Branching on symmetry in a 2-RDM bound: 8 electrons in 6 orbitals of thioacetone with its C2–C3 bond stretched to 3.20 Å

Thioacetone (C₃H₆S, SMILES CC(C)=S, with its heavy atoms numbered from the left), with its C2–C3 bond stretched from 1.49 to 3.20 Å. Its heavy atoms lie in the xy plane. Bond lengths in Å: C2–S 1.62. We keep 8 electrons in 6 atom-centred combinations of RHF/6-31G* orbitals, and freeze the other 32. They are 1 = s(S), 2 = pz(C2), 3 = pz(S), 4 = sp(C2→C3), 5 = p(C3→C2), 6 = p(S).

H = Σ h_pq E_pq + ½ Σ (pq|rs)(E_pq E_rs − δ_qr E_ps), where E_pq = a_p†a_q + b_p†b_q, and a and b annihilate up and down electrons. Our bounds are for this finite model, defined by these rounded integrals, with h_pq = h_qp, (pq|rs) = (qp|rs) = (rs|pq) and all others zero. Repulsion integrals under 2 were replaced by their mean field. All energies are in millihartree.
h11 = −3159, h22 = −2394, h33 = −2767, h44 = −2443, h55 = −1496, h66 = −2761, h14 = 41, h15 = −16, h16 = −17, h23 = −99, h45 = −32, h46 = −98, h56 = 11
(11|11) = 560, (11|22) = 246, (11|33) = 462, (11|44) = 225, (11|55) = 130, (11|66) = 462, (22|22) = 614, (22|33) = 286, (22|44) = 538, (22|55) = 201, (22|66) = 274, (33|33) = 476, (33|44) = 256, (33|55) = 140, (33|66) = 420, (44|44) = 646, (44|55) = 239, (44|66) = 255, (55|55) = 537, (55|66) = 143, (66|66) = 469
(12|12) = 2, (13|13) = 89, (16|16) = 91, (23|23) = 5, (24|24) = 54, (25|25) = 4, (36|36) = 26, (45|45) = 6, (46|46) = 4
(11|16) = −2, (11|23) = −9, (11|45) = −5, (11|56) = 2, (22|14) = −4, (22|15) = −4, (22|16) = −3, (22|23) = −10, (22|45) = −15, (22|46) = 5, (33|14) = −6, (33|45) = −6, (33|46) = 7, (44|14) = −3, (44|15) = −2, (44|16) = 4, (44|23) = −13, (44|45) = −10, (44|46) = −4, (55|15) = −3, (55|16) = 6, (55|45) = −8, (55|46) = −4, (55|56) = 8, (66|14) = −6, (66|16) = 2, (66|45) = −6, (66|46) = 7, (66|56) = 2
(12|13) = −8, (12|24) = −3, (13|24) = 5, (13|25) = 3, (13|34) = −4, (13|35) = 3, (14|16) = −4, (16|45) = 2, (16|46) = −4, (16|56) = 3, (23|46) = 2, (24|25) = 5, (24|34) = −5, (24|36) = 2

We want a narrow window on the energy E of the lowest singlet. Does symmetry help more than further positivity conditions? The variational 2-RDM (two-electron reduced density matrix) lower bound, or bootstrap, is a semidefinite program. Its unknowns are the one- and two-body moments (expectation values), and it minimizes ⟨H⟩ under conditions that the true state meets. The moments that it finds, the minimizer, need not be those of any state. They can be taken real, and averaged over spin rotations and the changes of orbitals' signs that leave H unchanged. We start with the sum rules ⟨N⟩ = 8, ⟨E_pq N⟩ = 8⟨E_pq⟩ and ⟨S²⟩ = 0, and with ⟨O†O⟩ ≥ 0 for every O that removes two electrons (the P condition), adds two (Q) or moves one (G). Our plan from the start is to branch on a symmetry. In the first step we compare that with some cheap conditions, and then we set a target for the gap. At each later step we try further conditions, going on to larger ones, up to a limit, if none gains much. We shortlist them by their results, and from that list keep the cheapest that meets the target, or else the cheapest that gains at least three quarters as much as the best.

For orbital 1, say, α1 = a1†a1, β1 = b1†b1, α1′ = 1 − α1, n1 = E11, m1 = 2 − n1, q1 = n1 − 1, S1 is its spin, and z1 and s1 project on zero and single occupation. A configuration lists the number of electrons in each orbital. The upper bound comes from a trial state, here the lowest singlet eigenvector, at −12703.705. Its main configurations, with their weights rounded down, are 211112 42.4%, 202112 17.8%, 202211 10.8%, 211211 6.1%, 211202 5.4%, 220112 4.2%. Numbers are computed in floating point unless they are called proved. Proved bounds are rounded outwards. Unproved energies and gains can be off by 1 in their last digit, as we round them so that they add up. Working uses the printed numbers, an expectation value given without working uses the unrounded moments, and a 0 may be a small number rounded.

Step 1. P, Q and G give −12708.561, which leaves a gap of 4.856. We show a few of the moments, rounded, in units of 10⁻⁴. We mostly pick ones that differ a lot from the trial state's, or that a test below depends on.
moment | meaning | trial state | minimizer
s2 | pz(C2) singly occupied | 5899 | 5995
S2·S4 | spin correlation of pz(C2) and sp(C2→C3) | 433 | 627
S2·S5 | spin correlation of pz(C2) and p(C3→C2) | −485 | −670
S3·S4 | spin correlation of pz(S) and sp(C2→C3) | −500 | −664
S3·S5 | spin correlation of pz(S) and p(C3→C2) | 420 | 587
E42² | a pair from pz(C2) to sp(C2→C3) | −353 | −568
E42E43 | electrons from pz(C2) to sp(C2→C3) and from pz(S) to sp(C2→C3) | 207 | 572
Against the trial state, the minimizer changes the terms of H that move no electrons by −7.21. Among the others, it saves most on moving a pair from pz(C2) to sp(C2→C3) (−1.16), then two electrons from pz(C2) and pz(S) to sp(C2→C3) (−0.37).

To find the numbered tests, we scan thousands of simple inequalities at the minimizer, and pick a few that it breaks, favouring short ones with a large estimated gain.

Erdahl's T1 condition is ⟨O†O + OO†⟩ ≥ 0 for any sum O of products of three annihilators. The three-body terms cancel.
(1) This tests the amplitude for moving two electrons from pz(C2) and pz(S) to sp(C2→C3) with the T1 operators u = a2b2a3 and v = a2a4b4, writing (u,v) for ⟨u†v + vu†⟩.
(u,u) = ⟨α2β2α3 + α2′β2′α3′⟩ = ⟨½ − ½ s2 + ½ q2q3⟩ = 5000 − ½(5995) + ½(−4000) = 2.5
(v,v) = ⟨α2α4β4 + α2′α4′β4′⟩ = ⟨½ − ½ s4 + ½ q2q4⟩ = 5000 − ½(6859) + ½(−1522) = 809.5
(u,v) = ⟨−a4†b4†b2a3⟩ = ⟨−½ E42E43⟩ = −½(572) = −286
For O = 4u + v, (O,O) = 16(2.5) + 809.5 + 8(−286) = −1438.5, which is impossible. The trial state gives 450.

T2 is like T1, but for products of a creator followed by two annihilators. T2′ extends T2 by letting each of its two squares add its own single annihilators, on any of the same orbitals, to O. Braces limit O to some orbitals. Three sets in braces give the orbitals for each of O's three factors. Doublet or quartet limits O to that spin. We can ask that a few orbitals have a positive reduced density matrix, with only the electron numbers and spins that the other orbitals can complete. Its higher moments are new unknowns, shared with any other condition on those orbitals.
A condition's cost is its number of Lagrange multipliers: one for an equation or inequality, and r(r + 1)/2 for each spin block with r rows, which makes 2034 for P, Q and G. Its least eigenvalue is that of its matrix at the current minimizer, in the moments' units, with a row for each distinct product of operators. Its gain is the rise in the bound when we add it and solve again. A density matrix has a row for each allowed state. Higher moments are chosen to make the least eigenvalue as large as possible, even where kept conditions share them.
To search for good orbitals for a type of condition, we estimate the gains of many choices, solve with up to three of the most promising, and list the best. Other candidates may just take the orbitals of a numbered test. In all we solve with 8 conditions, and list 4.
condition | cost | least eigenvalue | gain
density matrix of {1,2} | 15 | 0.16 | 0.000
quartet T2 on {2,3}†{5}{1,4,6} | 21 | −63 | 0.589
T1 on {2,3,4} | 37 | −96 | 1.164
T2′ on {4,5}†{2}{2,3} | 108 | −67 | 0.873

Now consider symmetry. Every term of H changes the number of electrons in {2,3} by an even amount, so an eigenstate can be taken to have a definite parity there, which is that of the number of singly occupied orbitals.
{2,3} is even in the trial state, which requires −s2 + s3 = 0. The minimizer has ⟨−s2 + s3⟩ = −5995 + 5909 = −86, which shows that it mixes in the other parity.

We can add the density matrix of such a set with both parities, or branch: solve once with only its even states and once with only its odd ones, and take the lower of the two bounds.
orbitals | both parities | even | odd | gain
{2,3} | −12708.423 | −12707.505 | −12577.234 | 1.056
As planned, we branch on {2,3}, which gains less than the best of the conditions above, even though we put a low cap on their cost. The density matrix with both parities already gives 0.138 of that gain. Adding all of T1 instead would gain 3.794 at a cost of 2695. The odd branch is already above the trial state, so only the even one needs more work, and its gap is 3.800. We set a target of 0.3. From now on, a density matrix keeps only the states that can occur in that branch.

Step 2.
moment | meaning | trial state | minimizer
q2q4 | excess electrons in pz(C2) times excess electrons in sp(C2→C3) | −1443 | −1546
S2·S3 | spin correlation of pz(C2) and pz(S) | −4358 | −4437
S2·S4 | spin correlation of pz(C2) and sp(C2→C3) | 433 | 567
S3·S5 | spin correlation of pz(S) and p(C3→C2) | 420 | 517
E42² | a pair from pz(C2) to sp(C2→C3) | −353 | −532

(2) This tests the spins and occupations of pz(C2), pz(S) and sp(C2→C3) with the T1 operators u = a2a3b4, v = b2a3a4 and w = a2b3a4.
(u,u) = ⟨α2α3β4 + α2′α3′β4′⟩ = ⟨¼ + ¼ q2q3 + ¼ q2q4 + ¼ q3q4 + ⅓ S2·S3 − ⅓ S2·S4 − ⅓ S3·S4⟩ = 4
(v,v) = ⟨β2α3α4 + β2′α3′α4′⟩ = ⟨¼ + ¼ q2q3 + ¼ q2q4 + ¼ q3q4 − ⅓ S2·S3 − ⅓ S2·S4 + ⅓ S3·S4⟩ = 2598
(w,w) = ⟨α2β3α4 + α2′β3′α4′⟩ = ⟨¼ + ¼ q2q3 + ¼ q2q4 + ¼ q3q4 − ⅓ S2·S3 + ⅓ S2·S4 − ⅓ S3·S4⟩ = 3340
(u,v) = ⟨−a2†b4†b2a4⟩ = ⟨⅔ S2·S4⟩ = 378
(u,w) = ⟨−a3†b4†b3a4⟩ = ⟨⅔ S3·S4⟩ = −364
(v,w) = ⟨−a2†b3†b2a3⟩ = ⟨⅔ S2·S3⟩ = −2958
For O = 5u − 3v − 2w, (O,O) = 25(4) + 9(2598) + 4(3340) − 30(378) − 20(−364) + 12(−2958) = −2714, which is impossible. The trial state gives 837.

(3) This tests the spins and occupations of pz(C2), pz(S) and sp(C2→C3) with the T2 operators u = b2†a2a3 and v = b4†a3a4.
(u,u) = ⟨α2β2′α3 + α2′β2α3′⟩ = ⟨½ s2 + ⅔ S2·S3⟩ = ½(5941) + ⅔(−4437) = 12.5
(v,v) = ⟨α3α4β4′ + α3′α4′β4⟩ = ⟨½ s4 + ⅔ S3·S4⟩ = ½(6814) + ⅔(−546) = 3043
(u,v) = ⟨a2†b4†b2a4⟩ = ⟨−⅔ S2·S4⟩ = −⅔(567) = −378
For O = 8u + v, (O,O) = 64(12.5) + 3043 + 16(−378) = −2205, which is impossible. The trial state gives 1296.

We solve with 13 conditions, and list 7.
condition | cost | least eigenvalue | gain
(2) with any coefficients | 6 | −72 | 0.488
T1 on {2,3,4} | 37 | −76 | 0.690
T2 on {1,2} | 39 | 28 | 0.000
T2 on {2,4}†{3}{2,4} | 46 | −69 | 0.454
density matrix of {2,4,5} | 80 | −11 | 1.274
T1 on {2,3}{3,5}{3,4,5} | 101 | −92 | 1.071
quartet T2 on {2,4,5}†{2,4}{3,4,5} | 120 | −59 | 0.997
We keep the density matrix of {2,4,5}, and the gap falls to 2.526.

Step 3.
moment | meaning | trial state | minimizer
q2q4 | excess electrons in pz(C2) times excess electrons in sp(C2→C3) | −1443 | −1556
S2·S4 | spin correlation of pz(C2) and sp(C2→C3) | 433 | 491
S2·S5 | spin correlation of pz(C2) and p(C3→C2) | −485 | −547
S4·S6 | spin correlation of sp(C2→C3) and p(S) | −240 | −333
E46 | an electron from p(S) to sp(C2→C3) | 3708 | 3774

(4) This tests the amplitude for moving an electron from p(S) to sp(C2→C3) with the T1 operators u = a2a3b4, v = a2a3b6, w = b2a3a4 and x = a2b3a4.
(u,u) = ⟨α2α3β4 + α2′α3′β4′⟩ = ⟨¼ + ¼ q2q3 + ¼ q2q4 + ¼ q3q4 + ⅓ S2·S3 − ⅓ S2·S4 − ⅓ S3·S4⟩ = 27
(v,v) = ⟨α2α3β6 + α2′α3′β6′⟩ = ⟨¼ + ¼ q2 + ¼ q3 + ¼ q2q3 − ¼ q2m6 − ¼ q3m6 + ⅓ S2·S3 − ⅓ S2·S6 − ⅓ S3·S6⟩ = 36
(w,w) = ⟨β2α3α4 + β2′α3′α4′⟩ = ⟨¼ + ¼ q2q3 + ¼ q2q4 + ¼ q3q4 − ⅓ S2·S3 − ⅓ S2·S4 + ⅓ S3·S4⟩ = 2602
(x,x) = ⟨α2β3α4 + α2′β3′α4′⟩ = ⟨¼ + ¼ q2q3 + ¼ q2q4 + ¼ q3q4 − ⅓ S2·S3 + ⅓ S2·S4 − ⅓ S3·S4⟩ = 3269
(u,v) = ⟨−b4†b6 + b4†b6α2 + b4†b6α3⟩ = ⟨⅙ E46 + ⅓ E46q2 + ⅓ E46q3 + ⅙ E26E42 + ⅙ E36E43⟩ = 31
(u,w) = ⟨−a2†b4†b2a4⟩ = ⟨⅔ S2·S4⟩ = 327
(u,x) = ⟨−a3†b4†b3a4⟩ = ⟨⅔ S3·S4⟩ = −339
(v,w) = ⟨−a4†b2†b6a2⟩ = ⟨−⅙ E46 − ⅙ E46q2 − ⅓ E26E42⟩ = −74
(v,x) = ⟨−a4†b3†b6a3⟩ = ⟨−⅙ E46 − ⅙ E46q3 − ⅓ E36E43⟩ = 42
(w,x) = ⟨−a2†b3†b2a3⟩ = ⟨⅔ S2·S3⟩ = −2914
For O = 5u − 4v − 3w − 2x, (O,O) = 25(27) + 16(36) + 9(2602) + 4(3269) − 40(31) − 30(327) − 20(−339) + 24(−74) + 16(42) + 12(−2914) = −2597, which is impossible. The trial state gives 1048.

We solve with 9 conditions, and list 6.
condition | cost | least eigenvalue | gain
(4) with any coefficients | 10 | −49 | 0.182
T1 on {2}{3}{4,6} | 13 | −61 | 0.229
quartet T2 on {2,3}†{2,5}{3,5} | 21 | −25 | 0.208
density matrix of {2,3,5} | 33 | −22 | 0.597
T2 on {3,5}†{2}{3,4,6} | 99 | −22 | 0.054
T1 on {2,3}{3,5}{3,4,5} | 101 | −39 | 0.199
We keep the density matrix of {2,3,5}, and the gap falls to 1.929.

Step 4.
moment | meaning | trial state | minimizer
S3·S4 | spin correlation of pz(S) and sp(C2→C3) | −500 | −541
S3·S6 | spin correlation of pz(S) and p(S) | 12 | 33
E46 | an electron from p(S) to sp(C2→C3) | 3708 | 3749
E43E53 | electrons from pz(S) to sp(C2→C3) and from pz(S) to p(C3→C2) | −61 | −192
E52E43 | electrons from pz(C2) to p(C3→C2) and from pz(S) to sp(C2→C3) | 221 | 320
Against the trial state, the minimizer changes the terms of H that move no electrons by −2.19. Among the others, it saves most on moving an electron from p(S) to sp(C2→C3) (−0.64), then a pair from pz(C2) to sp(C2→C3) (−0.37).

(5) This tests the amplitude for moving a pair from pz(C2) to pz(S) with the T2 operators u = b5†a2a3, v = b3†a2a4, w = b2†a3a4 and x = b2†a2a4.
(u,u) = ⟨α2α3β5′ + α2′α3′β5⟩ = ⟨¼ + ¼ q2q3 − ¼ q2q5 − ¼ q3q5 + ⅓ S2·S3 + ⅓ S2·S5 + ⅓ S3·S5⟩ = 16
(v,v) = ⟨α2β3′α4 + α2′β3α4′⟩ = ⟨¼ − ¼ q2q3 + ¼ q2q4 − ¼ q3q4 + ⅓ S2·S3 + ⅓ S2·S4 + ⅓ S3·S4⟩ = 1274
(w,w) = ⟨β2′α3α4 + β2α3′α4′⟩ = ⟨¼ − ¼ q2q3 − ¼ q2q4 + ¼ q3q4 + ⅓ S2·S3 + ⅓ S2·S4 + ⅓ S3·S4⟩ = 2773
(x,x) = ⟨α2β2′α4 + α2′β2α4′⟩ = ⟨½ s2 + ⅔ S2·S4⟩ = 3266
(u,v) = ⟨−a4†b5†b3a3⟩ = ⟨−½ E43E53⟩ = 96
(u,w) = ⟨a4†b5†b2a2⟩ = ⟨½ E42E52⟩ = −71
(u,x) = ⟨−a4†b5†b2a3⟩ = ⟨−⅙ E42E53 − ⅓ E52E43⟩ = −143
(v,w) = ⟨−a3†b3†b2a2⟩ = ⟨−½ E32²⟩ = −1233
(v,x) = ⟨b3†b2 − b3†b2α2 − b3†b2α4⟩ = ⟨−⅓ E32 + ½ E32m2 − ⅓ E32q4 − ⅙ E42E34⟩ = 472
(w,x) = ⟨−a3†a2β2 + a3†a2α4⟩ = ⟨−⅓ E32 + ½ E32m2 + ⅙ E32q4 − ⅙ E42E34⟩ = 1467
For O = 15u − 6v − 4w + 3x, (O,O) = 225(16) + 36(1274) + 16(2773) + 9(3266) − 180(96) − 120(−71) + 90(−143) + 48(−1233) − 36(472) − 24(1467) = −9788, which is impossible. The trial state gives 7731.

We solve with 17 conditions, and list 7.
condition | cost | least eigenvalue | gain
(5) with any coefficients | 10 | −35 | 0.019
T2 on {1,5} | 39 | −0.54 | 0.006
T1 on {2,3}{2,3}{4,6} | 39 | −23 | 0.053
T1 on {2,3,4,5} | 220 | −42 | 0.103
T2′ on {1,4,5,6}†{4,5}{4,5} | 310 | −3.2 | 0.003
T2′ on {4,5,6} | 606 | −22 | 0.068
quartet T2 on {2,3,4,6}†{2,4,5,6}{3,4,5,6} | 820 | −50 | 0.640
We keep quartet T2 on {2,3,4,6}†{2,4,5,6}{3,4,5,6}, and the gap falls to 1.289.

Step 5.
moment | meaning | trial state | minimizer
q5 | excess electrons in p(C3→C2) | −209 | −179
S2·S6 | spin correlation of pz(C2) and p(S) | −14 | −24
S3·S6 | spin correlation of pz(S) and p(S) | 12 | 20
E46 | an electron from p(S) to sp(C2→C3) | 3708 | 3722
E51 | an electron from s(S) to p(C3→C2) | 694 | 741

We solve with 8 conditions, and list 5.
condition | cost | least eigenvalue | gain
density matrix of {2,3,4,5} | 161 | −2.6 | 0.867
T1 on {2,3,4,5} | 220 | 1.2 | 0.000
density matrices of {1,2,5}, {1,4,5} and {1,5,6} | 262 | −0.22 | 0.032
T1 on {4,5,6}{2,3,4,6}{2,3,5,6} | 796 | −16 | 0.185
quartet T2 on {1,4,5,6}†{2,4,5,6}{3,4,5,6} | 820 | −19 | 0.220
The last addition has cut the gain of T1 on {2,3,4,5} from 0.103 to 0.000. We keep the density matrix of {2,3,4,5}, and the gap falls to 0.422.

Step 6.
moment | meaning | trial state | minimizer
q5 | excess electrons in p(C3→C2) | −209 | −196
S2·S6 | spin correlation of pz(C2) and p(S) | −14 | −18
E46 | an electron from p(S) to sp(C2→C3) | 3708 | 3724
E51n5 | an electron from s(S) to p(C3→C2), times electrons in p(C3→C2) | 439 | 485
E31E25 | electrons from s(S) to pz(S) and from p(C3→C2) to pz(C2) | −34 | −65

(6) This tests the amplitude for moving an electron from s(S) to p(C3→C2) with the T2 operators u = b1†a1a5, v = b1†a1a4, w = b1†a2a3 and x = b5†a1a5.
(u,u) = ⟨α1β1′α5 + α1′β1α5′⟩ = ⟨½ m1 − z1 + ⅔ S1·S5⟩ = 14
(v,v) = ⟨α1β1′α4 + α1′β1α4′⟩ = ⟨½ m1 − z1 + ⅔ S1·S4⟩ = 19
(w,w) = ⟨β1′α2α3 + β1α2′α3′⟩ = ⟨¼ − ¼ q2 − ¼ q3 + ¼ m1q2 + ¼ m1q3 + ¼ q2q3 + ⅓ S1·S2 + ⅓ S1·S3 + ⅓ S2·S3⟩ = 29
(x,x) = ⟨α1α5β5′ + α1′α5′β5⟩ = ⟨½ s5 + ⅔ S1·S5⟩ = 4104
(u,v) = ⟨−a5†a4α1′ + a5†a4β1′⟩ = ⟨⅙ E54m1 − ⅓ E51E14⟩ = 14
(u,w) = ⟨a2†a3†a5a1⟩ = ⟨⅙ E21E35 − ⅙ E31E25⟩ = 4
(u,x) = ⟨b5†b1α1′ − b5†b1α5⟩ = ⟨−½ E51n5 + ½ E51m1⟩ = −242
(v,w) = ⟨a2†a3†a4a1⟩ = ⟨⅙ E21E34 − ⅙ E31E24⟩ = −3
(v,x) = ⟨−a4†b5†b1a5⟩ = ⟨−⅙ E41 − ⅙ E41q5 − ⅓ E51E45⟩ = −220
(w,x) = 0
For O = 20u − 4v − 3w + x, (O,O) = 400(14) + 16(19) + 9(29) + 4104 − 160(14) − 120(4) + 40(−242) + 24(−3) − 8(−220) − 6(0) = −443, which is impossible. The trial state gives 200. Mixing in 443/643 ≈ 69% of the trial state would repair it, so alone it can close at most that much of the gap.

A triangle inequality says that the probabilities of an occupation pattern on three spin orbitals and of its opposite have a nonnegative sum.
We solve with 11 conditions, and list 7.
condition | cost | least eigenvalue | gain
(6) alone | 1 | – | 0.008
quartet T2 on {1,5}†{1,5,6}{4,5,6} | 78 | −1.5 | 0.012
density matrices of {1,3,5}, {1,4,5} and {1,5,6} | 262 | −0.23 | 0.029
density matrix of {1,2,4,5} | 360 | −0.23 | 0.166
T2 on {1,4,5} | 423 | −0.91 | 0.007
all triangle inequalities | 440 | 2.1 | 0.000
quartet T2 on {1,4,5,6}†{2,4,5,6}{3,4,5,6} | 820 | −0.31 | 0.000
We keep the density matrix of {1,2,4,5}, and the gap falls to 0.256.

That meets the target. Without branching, the same additions and the density matrix of {2,3} with both parities would leave 0.359. For comparison, the even branch would leave 0.956 with all of T1 at a cost of 2695, or 0.096 with all of T2′ at a cost of 30201.

For the conditions that we kept, the Lagrange multipliers write H as a constant plus terms with nonnegative expectation values (a sum-of-squares certificate, too long to print). Rounding them and the trial state, checking in exact arithmetic and rounding the result outwards proves that the odd branch is at least −12577.234, and that −12703.961 ≤ E ≤ −12703.705.
Evaluating the certificate in the trial state shows where the remaining gap is, rounded so as to add up: 0.047 in Q, 0.112 in G, 0.051 in quartet T2 on {2,3,4,6}†{2,4,5,6}{3,4,5,6}, 0.032 in the density matrix of {2,3,4,5} and 0.014 in the density matrix of {1,2,4,5}. The other conditions have under 0.001 each.